LiHe⁴⁺ at a bond length of 1 in a spheroidal cavity: a moment bootstrap for the energy, and which identities to add

An electron moves around two fixed nuclei on the z axis: A, of charge 3, at z = −0.5, and B, of charge 2, at z = 0.5. Its distances are a from A and b from B. A hard wall confines it to a + b ≤ 4. E is the ground-state energy. In atomic units, without the constant Coulomb energy between A and B,
  H = −∇²/2 + V, with V = −3/a − 2/b.
A large variational calculation gives E ≈ −6.64295 (computed). The task is to prove a lower bound without a basis set.

The configurations are |a − b| ≤ 1 ≤ a + b ≤ 4. Let c = (a² + b² − 1)/(2ab), the cosine of the angle between the directions to A and B. The lowest state is unique and has no nodes, so it is a function of a and b. With Δ = ∇²,
  |∇a|² = 1, |∇b|² = 1, ∇a·∇b = c, Δa = 2/a, Δb = 2/b.

Let ψ be the lowest state, ⟨X⟩ the mean of X with weight |ψ|², and g = ∇ ln ψ. For any function f, ⟨f(H − E)⟩ = 0, which after integrating by parts reads
  ⟨f|g|²/2 + f(V − E) − Δf/4⟩ = 0.
For any vector field Y, integrating by parts gives
  ⟨Y·g + div Y/2⟩ = 0,
where div(h∇v) = ∇h·∇v + hΔv. Here Y and ∇f must stay bounded near the charges, have no jumps, and grow at most like a power, so that no boundary term is left. The bootstrap keeps a few of these identities, forgets that they come from a wave function, and allows any probability distribution of the configuration and of g that satisfies them. The bound is the lowest energy of any allowed distribution. An identity that this distribution already satisfies can't improve it alone. One that it violates may not either, if other distributions tie with it. To prove a bound, add the identities with multipliers, so that f and Y become sums. Completing the square in g gives
  ⟨f(V − E) − Δf/4 + div Y/2 − |Y|²/(2f)⟩ ≤ 0, provided that f ≥ 0.
So if the function in these brackets is nowhere negative with E₀ in place of E, then (E − E₀)⟨f⟩ ≥ 0, and E ≥ E₀. “Proved” means that this was verified rigorously for all configurations by Bernstein subdivision. Proved bounds are rounded down, and the gaps and their percentages come from the bounds and E as printed. Limits are for ε → 0⁺, and a vanishing probability can still add to a mean that is large there. The distributions are rounded, so they meet even the kept identities only to within about 3% of their terms.

Each round scans a list of 28 simple identities for single additions, taking each f with its matching Y. It also looks for groups, by adding all the identities up to some degree and, if they gain, dropping the least useful in turn. It sets aside additions that gain too little, are numerically doubtful, or would bring more than 6 new identities or 17 in all. Of the rest it keeps the one with the largest estimate of ln(old gap/new gap)/(n + 1), even if another has a better bound. Here n is the number of identities added, and the gap is to the computed E. Any other additions shown are picked afterwards, and only if their bounds are worse and don't nearly tie. The tests on the distributions also come afterwards, and play no part in the choice.

Start with (1), (2) and (3):
  (1) f = 1: ⟨|g|²⟩/2 − 3⟨1/a⟩ − 2⟨1/b⟩ − E = 0.
  (2) Y = ∇a: ⟨∇a·g⟩ + ⟨1/a⟩ = 0.
  (3) Y = ∇b: ⟨∇b·g⟩ + ⟨1/b⟩ = 0.
With f = 1 and Y = 3∇a + 2∇b, E ≥ −12.5 is proved, which leaves a gap of 5.9 to the computed E.
The allowed distribution with the lowest energy is about this one (computed), which no wave function has:
  probability 1 at a = 1, b = 2 (on the axis, on the side of A), with g = −3∇a − 2∇b
  probability 4.5ε at a = 1 + ε, b = ε (at B), with g = −3∇a − 2∇b
  probability 4ε at a = ε, b = 1 + ε (at A), with g = −3∇a − 2∇b

Round 1. Some of the candidate identities, tested on this distribution with E = −12.5:
  (4) Y = b∇b: ⟨b∇b·g⟩ + 3/2 = 0.
    Here the left side is −10.0 + 1.5 ≈ −8.5.
  (5) Y = b²∇b: ⟨b²∇b·g⟩ + 2⟨b⟩ = 0.
    Here the left side is −20.0 + 4.0 ≈ −16.0.
  (6) f = b: ⟨b|g|²⟩/2 − ⟨1/b⟩/2 − 2 − 3⟨b/a⟩ − E⟨b⟩ = 0.
    Here the left side is 25.0 − 2.5 − 2.0 − 18.0 + 25.0 ≈ 27.5.
  (7) Y = b∇a: ⟨b∇a·g⟩ + ⟨b/a⟩ + ⟨c⟩/2 = 0.
    Here the left side is −10.0 + 6.0 + 0.5 ≈ −3.5.
  (8) Y = a∇a: ⟨a∇a·g⟩ + 3/2 = 0.
    Here the left side is −5.00 + 1.50 ≈ −3.50.
  (9) Y = ab∇a: ⟨ab∇a·g⟩ + 3⟨b⟩/2 + ⟨ac⟩/2 = 0.
    Here the left side is −10.0 + 3.0 + 0.5 ≈ −6.5.
  (10) Y = a∇b: ⟨a∇b·g⟩ + ⟨a/b⟩ + ⟨c⟩/2 = 0.
    Here the left side is −5.00 + 5.00 + 0.50 ≈ 0.50.
Adding identities to those kept so far would give (computed):
  (4): no gain (meaning under about 1% of what is left to gain)
  (5): no gain
  (4), (6), (7) and (8): E ≥ −6.9
  (9): no gain
  (10): no gain
Keep (4), (6), (7) and (8). Leaving one of them out would give, for example (computed):
  (4), (6) and (7) alone: E ≥ −7.3
  (6), (7) and (8) alone: E ≥ −7.7
With f = 1 + 0.908b and Y = (0.74 − 0.37a + 5b)∇a + (2.8 − 1.4b)∇b, E ≥ −6.91 is proved, which leaves a gap of 0.27.
The allowed distribution with the lowest energy is about this one (computed), which no wave function has:
  probability 0.72 at a = 0.452, b = 1.097 (on the side of A), with g = −3.03∇a − 0.63∇b
  probability 0.12 at a = 1.34, b = 0.34 (on the axis, on the side of B), with g = −1.49∇a − 1.78∇b
  probability 0.097 at a = 0.85, b = 0.15 (between A and B, on the side of B), with g = −1.03∇a − 2.28∇b
  probability 0.063 at a = 0.065, b = 0.935 (between A and B, on the side of A), with g = −2.92∇a − 0.81∇b

Round 2. Some of the candidate identities, tested on this distribution with E = −6.91:
  (11) f = a: ⟨a|g|²⟩/2 − ⟨1/a⟩/2 − 3 − 2⟨a/b⟩ − E⟨a⟩ = 0.
    Here the left side is 2.75 − 1.38 − 3.00 − 2.65 + 3.96 ≈ −0.32.
  (10) as above.
    Here the left side is −1.23 + 1.32 + 0.13 ≈ 0.22.
  (5) as above.
    Here the left side is −1.56 + 1.81 ≈ 0.25.
  (12) f = a²: ⟨a²|g|²⟩/2 − 3/2 − 2⟨a²/b⟩ − 3⟨a⟩ − E⟨a²⟩ = 0.
    Here the left side is 2.03 − 1.50 − 2.47 − 1.72 + 2.99 ≈ −0.67.
  (13) Y = a²∇a: ⟨a²∇a·g⟩ + 2⟨a⟩ = 0.
    Here the left side is −1.10 + 1.15 ≈ 0.05.
  (14) Y = a²∇b: ⟨a²∇b·g⟩ + ⟨a²/b⟩ + ⟨ac⟩ = 0.
    Here the left side is −1.07 + 1.24 + 0.21 ≈ 0.38.
Adding identities to those kept so far would give (computed):
  (10) and (11): E ≥ −6.829
  (5): E ≥ −6.880
  (12), (13) and (14): E ≥ −6.778
  (10): E ≥ −6.851
Keep (12), (13) and (14). Leaving one of them out would give, for example (computed):
  (12) and (13) alone: E ≥ −6.876
  (12) and (14) alone: E ≥ −6.805
With f = 1 + 0.766b + 0.44a² and Y = (2.798 + 0.7a + 2.5b − 0.9a²)∇a + (0.89 − 0.07b + 2.5a²)∇b, E ≥ −6.782 is proved, which leaves a gap of 0.14.
The allowed distribution with the lowest energy is about this one (computed), which no wave function has:
  probability 0.846 at a = 0.434, b = 1.028 (on the side of A), with g = −2.94∇a − 0.69∇b
  probability 0.1 at a = 0.815, b = 0.185 (between A and B, on the side of B), with g = −2.25∇a − 1.77∇b
  probability 0.038 at a = 1.44, b = 0.61 (on the side of B), with g = −1.46∇a − 2.53∇b
  probability 0.011 at a = 2.35, b = 1.65 (at the wall, on the side of B), with g = −0.77∇a − 3.11∇b
  probability 0.005 at a = 1.5, b = 2.5 (at the wall, on the axis, on the side of A), with g = −2.07∇a − 1.62∇b
  probability 0.78ε at a = ε, b = 1 + ε (at A), with g = −3∇a − 0.46∇b

Round 3. Some of the candidate identities, tested on this distribution with E = −6.782:
  (10) as above.
    Here the left side is −0.842 + 0.906 + 0.089 ≈ 0.153.
Adding identities to those kept so far would give (computed):
  (10): E ≥ −6.745
Keep (10). With f = 1 + 0.67b + 0.11a² and Y = (2.61 − 0.03a + 2.4b − a²)∇a + (0.877 + 0.6a − 0.2b + 1.3a²)∇b, E ≥ −6.749 is proved, which leaves a gap of 0.11.
The allowed distribution with the lowest energy is about this one (computed), which no wave function has:
  probability 0.677 at a = 0.327, b = 0.982 (on the side of A), with g = −2.9∇a − 0.61∇b
  probability 0.17 at a = 1.15, b = 0.47 (on the side of B), with g = −1.63∇a − 2.19∇b
  probability 0.099 at a = 0.9, b = 1.9 (on the axis, on the side of A), with g = −2.68∇a − 0.885∇b
  probability 0.054 at a = 0.85, b = 0.15 (between A and B, on the side of B), with g = −1.88∇a − 1.95∇b
  probability 0.42ε at a = ε, b = 1 + ε (at A), with g = −3∇a − 0.41∇b

Round 4. Some of the candidate identities, tested on this distribution with E = −6.749:
  (15) f = a²b: ⟨a²b|g|²⟩/2 − ⟨a²/b⟩/2 − 3⟨b⟩/2 − 2⟨a²⟩ − 3⟨ab⟩ − ⟨ac⟩ − E⟨a²b⟩ = 0.
    Here the left side is 1.88 − 0.43 − 1.41 − 0.83 − 1.46 − 0.17 + 2.26 ≈ −0.16.
  (16) Y = a²b∇a: ⟨a²b∇a·g⟩ + 2⟨ab⟩ + ⟨a²c⟩/2 = 0.
    Here the left side is −1.04 + 0.97 + 0.08 ≈ 0.01.
  (9) as above.
    Here the left side is −1.50 + 1.41 + 0.08 ≈ −0.01.
  (17) Y = a³∇a: ⟨a³∇a·g⟩ + 5⟨a²⟩/2 = 0.
    Here the left side is −1.03 + 1.04 ≈ 0.01.
  (18) Y = a²b∇b: ⟨a²b∇b·g⟩ + 3⟨a²⟩/2 + ⟨abc⟩ = 0.
    Here the left side is −0.928 + 0.625 + 0.233 ≈ −0.070.
  (19) f = ab: ⟨ab|g|²⟩/2 − ⟨a/b⟩/2 − ⟨b/a⟩/2 − 2⟨a⟩ − 3⟨b⟩ − ⟨c⟩/2 − E⟨ab⟩ = 0.
    Here the left side is 2.58 − 0.50 − 1.37 − 1.10 − 2.82 − 0.10 + 3.28 ≈ −0.03.
  (20) Y = ab∇b: ⟨ab∇b·g⟩ + 3⟨a⟩/2 + ⟨bc⟩/2 = 0.
    Here the left side is −1.08 + 0.83 + 0.15 ≈ −0.10.
  (11) as above.
    Here the left side is 2.66 − 1.41 − 3.00 − 1.99 + 3.72 ≈ −0.02.
Adding identities to those kept so far would give (computed):
  (9): no gain
  (17): no gain
  (15), (16) and (18): E ≥ −6.687
  (9), (19) and (20): E ≥ −6.698
  (11): E ≥ −6.737
Keep (15), (16) and (18). Leaving one of them out would give, for example (computed):
  (15) and (16) alone: E ≥ −6.739
With f = 1 + 0.4334b + 0.37a² − 0.25a²b and Y = (2.832 − 0.13a + 1.47b − 0.6a² + 0.2a²b)∇a + (0.561 + 0.9a − 0.082b + 1.55a² − 1.2a²b)∇b, E ≥ −6.689 is proved, which leaves a gap of 0.046.
One more round was tried, but did not end in a better proved bound.

With 14 identities, the gap is 0.79% of the first one.